Handy–Bessis bounds for the well x⁴ + 0.5x³ + 5x² − 0.5x

A particle on the whole line has H = p² + V, with V = x⁴ + 0.5x³ + 5x² − 0.5x and ħ = 2m = 1. Bound the lowest level, E₀.

Bounds, including derived ones, are rounded outwards (lower ones down, upper ones up). Widths come from the printed numbers.

The lowest state has no node, so μₜ = ∫xᵗψ dx are the moments of a positive measure. For a test function h, (H − E)h = R with
  R = −h″ + (x⁴ + 0.5x³ + 5x² − 0.5x − E)h.
At E = E₀, ∫Rψ dx = 0. Taking h = xᵗ gives
  μₜ₊₄ + 0.5μₜ₊₃ + 5μₜ₊₂ − 0.5μₜ₊₁ − Eμₜ − t(t − 1)μₜ₋₂ = 0
With μ₀ = 1, in terms of E, μ₁, μ₂ and μ₃,
  μ₄ = E + 0.5μ₁ − 5μ₂ − 0.5μ₃
  μ₅ = −0.5E − 0.25μ₁ + Eμ₁ + 3μ₂ − 4.75μ₃
  μ₆ = 2 − 4.75E − 2.375μ₁ − 0.5Eμ₁ + 23.5μ₂ + Eμ₂ + 5.375μ₃
  μ₇ = (−16 + 86E + 139μ₁ − 76Eμ₁ − 468μ₂ − 8Eμ₂ + 333μ₃ + 16Eμ₃)/16

Their Hankel matrix must be positive. For instance,
  μ₂μ₄ − μ₃² = Eμ₂ + 0.5μ₁μ₂ − 5μ₂² − 0.5μ₂μ₃ − μ₃² ≥ 0
Where that fails, some h has R > 0, which the integral above forbids at E₀. At E = 1.3,
  h = x⁴ − 3x² + 4
  h″ = 12x² − 6
  R = x⁸ + 0.5x⁷ + 2x⁶ − 2x⁵ − 12.3x⁴ + 3.5x³ + 11.9x² − 2x + 0.8
R is positive, with minimum 0.72 at x ≈ 0.0822. As h > 0 too, the local energy E + R/h exceeds E, and E₀ > 1.3 (Barta).
At E = 3,
  h = x⁶ − 6x⁴ + 0.4x³ + 14.4x² − x − 11.5
  h″ = 30x⁴ − 72x² + 2.4x + 28.8
  R = x¹⁰ + 0.5x⁹ − x⁸ − 3.1x⁷ − 18.4x⁶ + 11.2x⁵ + 47.8x⁴ − 19.15x³ − 28.2x² + 6.35x + 5.7
R is positive, with minimum 0.19 at x ≈ −0.533. Here h changes sign at x ≈ −1.16 and 1.29. Kept only where h < 0, so that hR < 0, the test function is a trial state of energy below E, so E₀ < 3.
The table has the best bounds found as more moments are used, each with an exactly checked h. Diagonalization guides the search for E. The interval's width is relative to the first excitation energy, E₁ − E₀ ≈ 4.97.

moments up to | matrix size | E₀ | width | seconds
x⁴ | 3 | ≥ −0.1 | — | 0.02
x⁶ | 4 | ≥ −0.1 | — | 0.02
x⁸ | 5 | ≥ 1.5 | — | 0.03
x¹⁰ | 6 | [1.6, 2.9] | 0.26 | 0.03
x¹² | 7 | [2.24, 2.85] | 0.12 | 0.04
x¹⁴ | 8 | [2.26, 2.404] | 0.029 | 0.05
x¹⁶ | 9 | [2.355, 2.394] | 0.0078 | 0.05
x²⁰ | 11 | [2.3644, 2.3666] | 4.4×10⁻⁴ | 0.06
x²⁴ | 13 | [2.36561, 2.36586] | 5.0×10⁻⁵ | 0.08
x²⁸ | 15 | [2.365783, 2.365804] | 4.2×10⁻⁶ | 0.1
x³² | 17 | [2.36579683, 2.3657983] | 3.0×10⁻⁷ | 0.2

Any positive factor may multiply both the measure and the test function, which changes the recursion. With moments up to x¹⁴, and factors scaled to the diagonalized state's size:

factor | E₀ | width
exp(−0.5x²) | [2.3644, 2.3706] | 0.0012
exp(−x²) | [2.3652, 2.36592] | 1.4×10⁻⁴
exp(−3x²) | [−88.1, 2.397] | 18

With the factor exp(−x²),
  R = −h″ + 4xh′ + (x⁴ + 0.5x³ + x² − 0.5x + 2 − E)h
  μₜ₊₄ + 0.5μₜ₊₃ + μₜ₊₂ − 0.5μₜ₊₁ + [2(2t + 1) − E]μₜ − t(t − 1)μₜ₋₂ = 0
At E = 2.23,
  h = x⁴ − 10x² + 6x + 67
  h′ = 4x³ − 20x + 6
  h″ = 12x² − 20
  R = x⁸ + 0.5x⁷ − 9x⁶ + 0.5x⁵ + 75.77x⁴ + 44.5x³ − 25.7x² − 10.88x + 4.59
R is positive, with minimum 0.67 at x ≈ 0.348. Also h > 0, so E₀ > 2.23.
At E = 2.4,
  h = x⁴ + 2x³ + 9x² − 2.7x − 45.2
  h′ = 4x³ + 6x² + 18x − 2.7
  h″ = 12x² + 12x + 18
  R = x⁸ + 2.5x⁷ + 11x⁶ + 3.3x⁵ − 22.95x⁴ − 6.6x³ + 12.55x² + 0.88x + 0.08
R is positive, with minimum 0.065 at x ≈ −0.0343. Here h changes sign at x ≈ −2.08 and 1.78, so E₀ < 2.4.

moments up to | E₀ with this factor | width | seconds
x⁴ | ≥ 1.94 | — | 0.009
x⁶ | [1.99, 2.55] | 0.11 | 0.02
x⁸ | [2.27, 2.390] | 0.024 | 0.02
x¹⁰ | [2.3638, 2.388] | 0.0049 | 0.02
x¹² | [2.3643, 2.3672] | 5.8×10⁻⁴ | 0.04
x¹⁴ | [2.3652, 2.36592] | 1.4×10⁻⁴ | 0.04
x¹⁶ | [2.365786, 2.36590] | 2.3×10⁻⁵ | 0.04
x²⁰ | [2.3657939, 2.3657980] | 8.2×10⁻⁷ | 0.06
x²⁴ | [2.36579723, 2.36579735] | 2.4×10⁻⁸ | 0.08

Perturbation theory about the oscillator 4x², whose lowest state is exp(−x²), multiplies that state by 1 + h₁ + h₂ + …, with
  h₁ = (6x − 21x² − 4x³ − 6x⁴)/96
  h₂ = (360x + 4905x² − 180x³ + 3765x⁴ + 768x⁵ + 1580x⁶ + 240x⁷ + 180x⁸)/92160
Its partial sums, of the terms as rounded, compare with the best bounds on E₀ as follows.

order | energy term | sum | (sum − nearer bound)/(E₁ − E₀)
0 and 1 | 2.4375 | 2.4375 | 0.014
2 | −109/1024 ≈ −0.1064 | 2.3311 | −0.0070
3 | 251/4096 ≈ 0.0613 | 2.3924 | 0.0054
4 | ≈ −0.0534 | 2.3390 | −0.0054
5 | ≈ 0.0602 | 2.3992 | 0.0067
6 | ≈ −0.0815 | 2.3177 | −0.0097

Let E* be the lowest level for V = x⁴ + 0.5x³ + 2.5x² − 0.5x. With test functions exp(−x²) h,
  R = −h″ + 4xh′ + (x⁴ + 0.5x³ − 1.5x² − 0.5x + 2 − E)h
  μₜ₊₄ + 0.5μₜ₊₃ − 1.5μₜ₊₂ − 0.5μₜ₊₁ + [2(2t + 1) − E]μₜ − t(t − 1)μₜ₋₂ = 0
  μ₄ = −2 + E + 0.5μ₁ + 1.5μ₂ − 0.5μ₃
  μ₅ = 1 − 0.5E − 6.25μ₁ + Eμ₁ − 0.25μ₂ + 1.75μ₃
  μ₆ = −1.5 + 1.75E + 3.875μ₁ − 0.5Eμ₁ − 7.625μ₂ + Eμ₂ − 1.125μ₃
At E = 1.6,
  h = x² + 0.7x + 10
  h′ = 2x + 0.7
  h″ = 2
  R = x⁶ + 1.2x⁵ + 8.85x⁴ + 3.45x³ − 6.95x² − 1.92x + 2
R is positive, with minimum 0.31 at x ≈ 0.541. Also h > 0, so E* > 1.6.
At E = 1.817,
  h = x⁴ + 0.6x³ − 1.4x² − 0.99x − 15
  h′ = 4x³ + 1.8x² − 2.8x − 0.99
  h″ = 12x² + 3.6x − 2.8
  R = x⁸ + 1.1x⁷ − 2.6x⁶ − 3.09x⁵ + 2.488x⁴ + 1.9948x³ − 0.4612x² − 0.24117x + 0.055
R is positive, with minimum 0.0032 at x ≈ 0.256. Here h changes sign at x ≈ −2.28 and 2.05, so E* < 1.817.
Moments up to x²⁴ put E* in [1.80486739, 1.80486775], and E* − E₀ in [−0.56092996, −0.56092948].